Anticommutation bounds for the Kitaev–Heisenberg model on an 8-site fragment of the triangular lattice

With Pauli matrices X, Y, Z on 8 sites, H is the sum of
2XᵢXⱼ + YᵢYⱼ + ZᵢZⱼ on i–j = 2–4, 5–7, 6–8
XᵢXⱼ + 2YᵢYⱼ + ZᵢZⱼ on i–j = 2–3, 4–5, 6–7
XᵢXⱼ + YᵢYⱼ + 2ZᵢZⱼ on i–j = 1–2, 3–4, 5–6, 7–8
Bound its lowest eigenvalue E₀.

Bounds, including those on the stars' eigenvalues, are rounded outwards (lower ones down, upper ones up). Percentages come from the printed bounds.

The 30 terms alone give E₀ ≥ −10×2 − 20×1 = −40. If strings P anticommute in pairs, (Σ cP)² = Σ c². Split H into such groups, and add up their minima:
  2X₂X₄ + 2Y₂Y₃ + 2Z₁Z₂ ≥ −√12
  Y₂Y₄ + X₂X₃ + 2Z₃Z₄ ≥ −√6
  Z₂Z₄ + X₃X₄ ≥ −√2
  2X₅X₇ + 2Y₄Y₅ + 2Z₅Z₆ ≥ −√12
  Y₅Y₇ + Z₄Z₅ + X₅X₆ ≥ −√3
  Z₅Z₇ + X₄X₅ + Y₅Y₆ ≥ −√3
  2X₆X₈ + 2Y₆Y₇ + 2Z₇Z₈ ≥ −√12
  Y₆Y₈ + Z₆Z₇ + X₇X₈ ≥ −√3
  Z₆Z₈ + X₆X₇ + Y₇Y₈ ≥ −√3
  Z₂Z₃ + Y₃Y₄ ≥ −√2
  X₁X₂ ≥ −1
  Y₁Y₂ ≥ −1
So E₀ ≥ −3×√12 − √6 − 2×√2 − 4×√3 − 2×1 ≥ −24.599.

Halving some terms between two groups does better:
  X₂X₄ + Y₂Y₃ + 2Z₁Z₂ ≥ −√6
  X₂X₄ + Y₂Y₃ + 2Z₃Z₄ ≥ −√6
  0.5Y₂Y₄ + 0.5Z₂Z₃ + X₁X₂ ≥ −√1.5
  0.5Y₂Y₄ + 0.5Z₂Z₃ + X₃X₄ ≥ −√1.5
  0.5Z₂Z₄ + 0.5X₂X₃ + Y₁Y₂ ≥ −√1.5
  0.5Z₂Z₄ + 0.5X₂X₃ + Y₃Y₄ ≥ −√1.5
  2X₅X₇ + 2Y₄Y₅ + 2Z₅Z₆ ≥ −√12
  Y₅Y₇ + Z₄Z₅ + X₅X₆ ≥ −√3
  Z₅Z₇ + X₄X₅ + Y₅Y₆ ≥ −√3
  2X₆X₈ + 2Y₆Y₇ + 2Z₇Z₈ ≥ −√12
  Y₆Y₈ + Z₆Z₇ + X₇X₈ ≥ −√3
  Z₆Z₈ + X₆X₇ + Y₇Y₈ ≥ −√3
So E₀ ≥ −2×√6 − 4×√1.5 − 2×√12 − 4×√3 ≥ −23.655.

Or split H into stars, each with half of each of one site's bonds. Their lowest eigenvalues are at least −2 for {1}, −3.346 for {2,4,5,6,7} and −2.68 for {3,8}, so E₀ ≥ −24.09.

From above, take a stabilizer state with X₅X₇ = Y₅Y₇ = X₆X₈ = Y₆Y₈ = X₁X₂ = Y₁Y₂ = X₃X₄ = Y₃Y₄ = −1. Then Z₅Z₇ = −X₅X₇·Y₅Y₇ = −1, Z₆Z₈ = −X₆X₈·Y₆Y₈ = −1, Z₁Z₂ = −X₁X₂·Y₁Y₂ = −1 and Z₃Z₄ = −X₃X₄·Y₃Y₄ = −1. The other 18 terms average 0, as each anticommutes with one of these (X₂X₄ with Y₁Y₂, Y₂Y₄ with X₁X₂, Z₂Z₄ with X₁X₂, X₂X₃ with Y₁Y₂, Y₂Y₃ with X₁X₂, Z₂Z₃ with X₁X₂, X₄X₅ with Y₅Y₇, Y₄Y₅ with X₅X₇, …). So E₀ ≤ −4×2 − 8×1 = −16.

Diagonalization certifies −18.29474 ≤ E₀ ≤ −18.29473. Relative to that upper bound, the groups are 29% off, the stars 32% and the stabilizer state 13%. A moment bound minimizes ⟨H⟩ requiring only ⟨O†O⟩ ≥ 0, for O in the span of 1 and:
  the 24 single Paulis (84 moments after symmetry): E₀ ≥ −27.751, 52% off
  the 30 terms, knowing only which anticommute (Lovász): E₀ ≥ −23.546, 29% off
  the terms, with their true products (300 moments): E₀ ≥ −18.911, 3.4% off
  + all strings on a site or bond (651 moments, 0.2 s): E₀ ≥ −18.461, 0.91% off
  + products of touching terms (1710 moments, 2 s): E₀ ≥ −18.29509, 0.0020% off
  + products of any two terms (3660 moments, 29 s): E₀ ≥ −18.29474, <0.001% off

Uncertified means of each type of term:
term | Lovász | last relaxation | a ground state
XX on 2–4, 5–7, 6–8 | −0.534 | −0.487 | −0.487
YY on 2–4, 5–7, 6–8 | −0.534 | −0.308 | −0.308
ZZ on 2–4, 5–7, 6–8 | −0.534 | −0.439 | −0.439
XX on 2–3, 4–5, 6–7 | −0.510 | 0.074 | 0.074
YY on 2–3, 4–5, 6–7 | −0.510 | −0.138 | −0.138
ZZ on 2–3, 4–5, 6–7 | −0.510 | 0.023 | 0.023
XX on 1–2, 3–4, 5–6, … | −0.689 | −0.799 | −0.799
YY on 1–2, 3–4, 5–6, … | −0.689 | −0.740 | −0.740
ZZ on 1–2, 3–4, 5–6, … | −0.689 | −0.805 | −0.805